Density-matrix bounds for ZnH₃⁻ as its Zn–H bonds stretch, (6e, 7o)

The model geometry is planar D3h, with these bond lengths in Å: each Zn–H 1.67. From there Zn–H1, Zn–H2 and Zn–H3 are set to r = 1.4, 1.67, 2, 2.4, 2.8, 3.3 and 4.2 Å, the pieces moving rigidly. At each point H is the Coulomb Hamiltonian of 6 electrons in the 7 natural orbitals of a ¹A₁ CASSCF/cc-pVDZ solution, with 14 inner orbitals (7 a₁, 1 a₂, 3 b₁, 3 b₂) kept full. This finite model is defined by its integrals in double precision, and its lower bounds say nothing about the continuum.

Orbitals at 1.67 Å (C2v labels; main atomic weights; outer means beyond the valence shells):
1 (a₁): σ(Zn–H); Zn 4s 46%, H2/H3 1s 30%
2 (b₂): σ(Zn–H2, Zn–H3); H2/H3 1s 86%, Zn 4p 13%
3 (a₁): σ(Zn–H1); H1 1s 51%, H2/H3 1s 34%
4 (a₁): σ*(Zn–H); Zn 4s 50%, H2/H3 1s 29%
5 (a₁): σ*(Zn–H1); Zn 4p 76%, H1 1s 9%, non-valence 11%
6 (b₂): on Zn; Zn 4p 76%, H2/H3 1s 13%, non-valence 11%
7 (b₁): partly outer Zn p

E(r) is H's lowest singlet eigenvalue, in millihartree (mEh) from −1779.530 hartree. The correlation energy will mean its depth below the restricted Hartree–Fock solution of H that is reached from Φ, the closed-shell determinant of these orbitals with most weight in that state. How do the lower bounds hold up along this path, and do MP2 or coupled cluster fall below them?

Energy bounds are rounded outwards (lower ones down, upper ones up), and MP2, CCSD and CCSD(T) energies towards E. The bounds' gaps, and the percentages that follow, come from the printed numbers.

⟨H⟩ is linear in the one- and two-electron density matrices (the moments), so its minimum under conditions that every state obeys is a lower bound, here certified in interval arithmetic. The minimizing moments are called the optimum. With annihilators a, occupations n = a†a and their total N, ⟨B†B⟩ ≥ 0 for any linear combination B of monomials aa (D), a†a† (Q) or a†a (G). For aaa (T1) or a†aa (T2), the three-electron terms cancel in ⟨B†B + BB†⟩ ≥ 0. The moments are spin-invariant, and obey the sum rules ⟨X(N − 6)⟩ = ⟨XS_z⟩ = 0 for X = 1 or a†a.

Full CI gives the trial state Ψ (¹A₁), which is numerically exact, so the gaps below are the lower bounds' own slack.
r | natural occupations | weight of Φ | correlation energy | E ≤
1.4 Å | 1.98 1.98 1.98 0.02 0.02 0.02 0.00 | 0.97 | 40.9 | 21.229
1.67 Å | 1.98 1.97 1.97 0.03 0.02 0.02 0.00 | 0.96 | 44.1 | −43.911
2 Å | 1.97 1.95 1.95 0.07 0.03 0.03 0.00 | 0.94 | 54.8 | −22.620
2.4 Å | 1.94 1.90 1.90 0.14 0.05 0.05 0.01 | 0.88 | 76.3 | 40.733
2.8 Å | 1.92 1.81 1.81 0.29 0.08 0.08 0.02 | 0.78 | 107 | 100.613
3.3 Å | 1.92 1.63 1.63 0.58 0.11 0.11 0.04 | 0.61 | 156 | 147.765
4.2 Å | 1.93 1.48 1.48 0.79 0.13 0.13 0.05 | 0.49 | 230 | 178.990

Lower bounds, with each gap as a share of the correlation energy:
r | DQ | DQG | DQG+T1 | DQG+T1+T2
1.4 Å | −6.0 (67%) | 19.700 (3.7%) | 20.945 (0.69%) | 21.218 (0.027%)
1.67 Å | −68.9 (57%) | −45.92 (4.6%) | −44.291 (0.86%) | −43.928 (0.039%)
2 Å | −51.4 (53%) | −25.75 (5.7%) | −23.468 (1.5%) | −22.662 (0.077%)
2.4 Å | −2.0 (56%) | 36.13 (6.0%) | 39.164 (2.1%) | 40.625 (0.14%)
2.8 Å | −1.5 (95%) | 92.53 (7.6%) | 97.49 (2.9%) | 100.359 (0.24%)
3.3 Å | 4.0 (92%) | 135.86 (7.6%) | 141.96 (3.7%) | 147.321 (0.28%)
4.2 Å | 51.1 (56%) | 169.73 (4.0%) | 174.55 (1.9%) | 178.647 (0.15%)
mean seconds | 0.1 | 0.2 | 0.3 | 1.5

Next is the DQG optimum, uncertified. An eigenvalue is the least value of a condition's mean square over B with coefficients of norm 1 (– if above −10⁻⁵).
r | DQG gap | largest difference from Ψ's occupations | T1 eigenvalue | T2 eigenvalue | gap closed by T1
1.4 Å | 1.529 | 0.0016 | −0.0019 | −0.0041 | 81%
1.67 Å | 2.009 | 0.0026 | −0.0040 | −0.0072 | 81%
2 Å | 3.13 | 0.0063 | −0.0067 | −0.013 | 73%
2.4 Å | 4.603 | 0.011 | −0.011 | −0.021 | 66%
2.8 Å | 8.083 | 0.023 | −0.017 | −0.033 | 61%
3.3 Å | 11.905 | 0.030 | −0.025 | −0.042 | 51%
4.2 Å | 9.26 | 0.038 | −0.035 | −0.064 | 52%

At 1.67 Å, Ψ has the leading weights |2220000⟩ 0.963, |1211100⟩ 0.0055, |2111010⟩ 0.0044 (digits are occupations of that point's natural orbitals, in order). The DQG optimum violates T2, for example on orbitals 4 [σ*(Zn–H)], 5 [σ*(Zn–H1)] and 6 [on Zn]. Take B₁ = a†₄↓a₆↑a₅↑ and B₂ = a†₆↓a₅↑a₄↑ (braces are anticommutators).
rounded mean of | Ψ | DQG
{B₁†, B₁} = (1−n₄↓)n₅↑n₆↑ + n₄↓(1−n₅↑)(1−n₆↑) = n₄↓ − n₄↓n₅↑ − n₄↓n₆↑ + n₅↑n₆↑ | 0.0080 | 0.0096
{B₂†, B₂} = n₄↑n₅↑(1−n₆↓) + (1−n₄↑)(1−n₅↑)n₆↓ | 0.0042 | 0.0010
{B₁†, B₂} = [n₅↑ + (1−n₅↑)]a†₆↑a†₆↓a₄↓a₄↑ = a†₆↑a†₆↓a₄↓a₄↑ | 0.0048 | 0.0058
In the last column the cross term's size exceeds the Cauchy–Schwarz limit √(0.0096×0.0010) = 0.0031. For B = B₁ − 2B₂, ⟨B†B + BB†⟩ = 0.0096 + 4×0.0010 − 4×0.0058 = −0.0096, against 0.0056 in Ψ. Alone, this 2×2 block gives E ≥ −45.888, closing 1.6% of the gap.

That optimum also violates T1, for example on orbitals 1 [σ(Zn–H)], 2 [σ(Zn–H2, Zn–H3)], 3 [σ(Zn–H1)], 4 [σ*(Zn–H)] and 6 [on Zn]. Take B₁ = a₄↑a₂↑a₁↑, B₂ = a₄↑a₃↑a₂↑ and B₃ = a₆↑a₃↑a₁↑.
rounded mean of | Ψ | DQG
{B₁†, B₁} = n₁↑n₂↑n₄↑ + (1−n₁↑)(1−n₂↑)(1−n₄↑) = 1 − n₁↑ − n₂↑ − n₄↑ + n₁↑n₂↑ + n₁↑n₄↑ + n₂↑n₄↑ | 0.0064 | 0.0073
{B₂†, B₂} = n₂↑n₃↑n₄↑ + (1−n₂↑)(1−n₃↑)(1−n₄↑) | 0.0039 | 0.0038
{B₃†, B₃} = n₁↑n₃↑n₆↑ + (1−n₁↑)(1−n₃↑)(1−n₆↑) | 0.0053 | 0.0020
{B₁†, B₂} = −[n₂↑n₄↑ − (1−n₂↑)(1−n₄↑)]a†₁↑a₃↑ = (1 − n₂↑ − n₄↑)a†₁↑a₃↑ | −0.0003 | −0.0004
{B₁†, B₃} = [n₁↑ + (1−n₁↑)]a†₂↑a†₄↑a₆↑a₃↑ = a†₂↑a†₄↑a₆↑a₃↑ | 0.0037 | 0.0035
{B₂†, B₃} = [n₃↑ + (1−n₃↑)]a†₂↑a†₄↑a₆↑a₁↑ = a†₂↑a†₄↑a₆↑a₁↑ | 0.0033 | 0.0029
For B = B₁ + B₂ − 2B₃, the last column gives ⟨B†B + BB†⟩ = 0.0073 + 0.0038 + 4×0.0020 − 2×0.0004 − 4×0.0035 − 4×0.0029 = −0.0073, against 0.0029 in Ψ. Alone, this 3×3 block gives E ≥ −45.895, closing 1.2% of the gap.

At 3.3 Å, where the DQG gap is largest in mEh, Ψ has the leading weights |2220000⟩ 0.612, |2202000⟩ 0.097, |2022000⟩ 0.097. The DQG optimum violates T2, for example on orbitals 4 [σ*(Zn–H)], 5 [σ*(Zn–H1)] and 6 [on Zn]. Take B₁ = a†₅↓a₆↑a₄↑ and B₂ = a†₆↓a₅↑a₄↑.
rounded mean of | Ψ | DQG
{B₁†, B₁} = n₄↑(1−n₅↓)n₆↑ + (1−n₄↑)n₅↓(1−n₆↑) = n₅↓ − n₄↑n₅↓ + n₄↑n₆↑ − n₅↓n₆↑ | 0.019 | −0.001
{B₂†, B₂} = n₄↑n₅↑(1−n₆↓) + (1−n₄↑)(1−n₅↑)n₆↓ | 0.019 | −0.001
{B₁†, B₂} = −[n₄↑ + (1−n₄↑)]a†₆↑a†₆↓a₅↓a₅↑ = −a†₆↑a†₆↓a₅↓a₅↑ | −0.005 | −0.014
The last column's −0.001 for B₁ is already impossible, and the cross term makes it worse. For B = B₁ + B₂, ⟨B†B + BB†⟩ = −0.001 − 0.001 − 2×0.014 = −0.030, against 0.028 in Ψ. Alone, this 2×2 block gives E ≥ 136.03, closing 1.4% of the gap.

That optimum also violates T1, for example on orbitals 2 [σ(Zn–H1)], 3 [σ(Zn–H2, Zn–H3)] and 6 [on Zn]. For B = a₆↑a₃↑a₂↑, {B†, B} = n₂↑n₃↑n₆↑ + (1−n₂↑)(1−n₃↑)(1−n₆↑) = 1 − n₂↑ − n₃↑ − n₆↑ + n₂↑n₃↑ + n₂↑n₆↑ + n₃↑n₆↑ has the mean 0.012 in Ψ, but −0.009 in that optimum. Alone, this inequality gives E ≥ 135.93, closing 0.6% of the gap.

At 4.2 Å, Ψ has the leading weights |2220000⟩ 0.493, |2202000⟩ 0.134, |2022000⟩ 0.134. The DQG optimum violates T2, for example on orbitals 1 [Zn 4s], 2 [σ(Zn–H1)] and 3 [σ(Zn–H2, Zn–H3)]. For B = a†₁↓a₃↑a₂↑, {B†, B} = (1−n₁↓)n₂↑n₃↑ + n₁↓(1−n₂↑)(1−n₃↑) = n₁↓ − n₁↓n₂↑ − n₁↓n₃↑ + n₂↑n₃↑ has the mean 0.052 in Ψ, but −0.022 in that optimum. Alone, this inequality, the better of two tried, gives E ≥ 169.78, closing 0.5% of the gap.

MP2, CCSD (iterated from the CISD amplitudes) and CCSD(T) are floating-point values for the same H, on the restricted Hartree–Fock solution that Φ relaxes to. A – means that the method was not run, the reference being too poor, or did not converge.
r | HOMO–LUMO gap (hartree) | MP2 | CCSD | CCSD(T)
1.4 Å | 0.91 | 34.4 | 21.293 | 21.247
1.67 Å | 0.79 | −28.7 | −43.768 | −43.863
2 Å | 0.48 | −0.9 | −22.12 | −22.41
2.4 Å | 0.43 | 74.6 | 42.02 | 41.25
2.8 Å | 0.32 | 151.3 | 103.9 | 101.71
3.3 Å | 0.22 | 221.9 | 156.2 | 148.32
4.2 Å | 0.12 | 228.1 | – | –
All the values shown lie above the upper bounds, and so above E.

One point's lower bound and another's upper bound enclose E(4.2 Å) − E(1.67 Å), which the trial energies put at 222.901.
conditions | at least | at most | width over that
DQG | 169.73 − (−43.911) = 213.641 | 178.990 − (−45.92) = 224.91 | 5.1%
DQG+T1 | 174.55 − (−43.911) = 218.461 | 178.990 − (−44.291) = 223.281 | 2.2%
DQG+T1+T2 | 178.647 − (−43.911) = 222.558 | 178.990 − (−43.928) = 222.918 | 0.16%
DQG proves that 1.67 Å is the lowest of these points in this orbital space, whereas DQ cannot rule out 2 Å.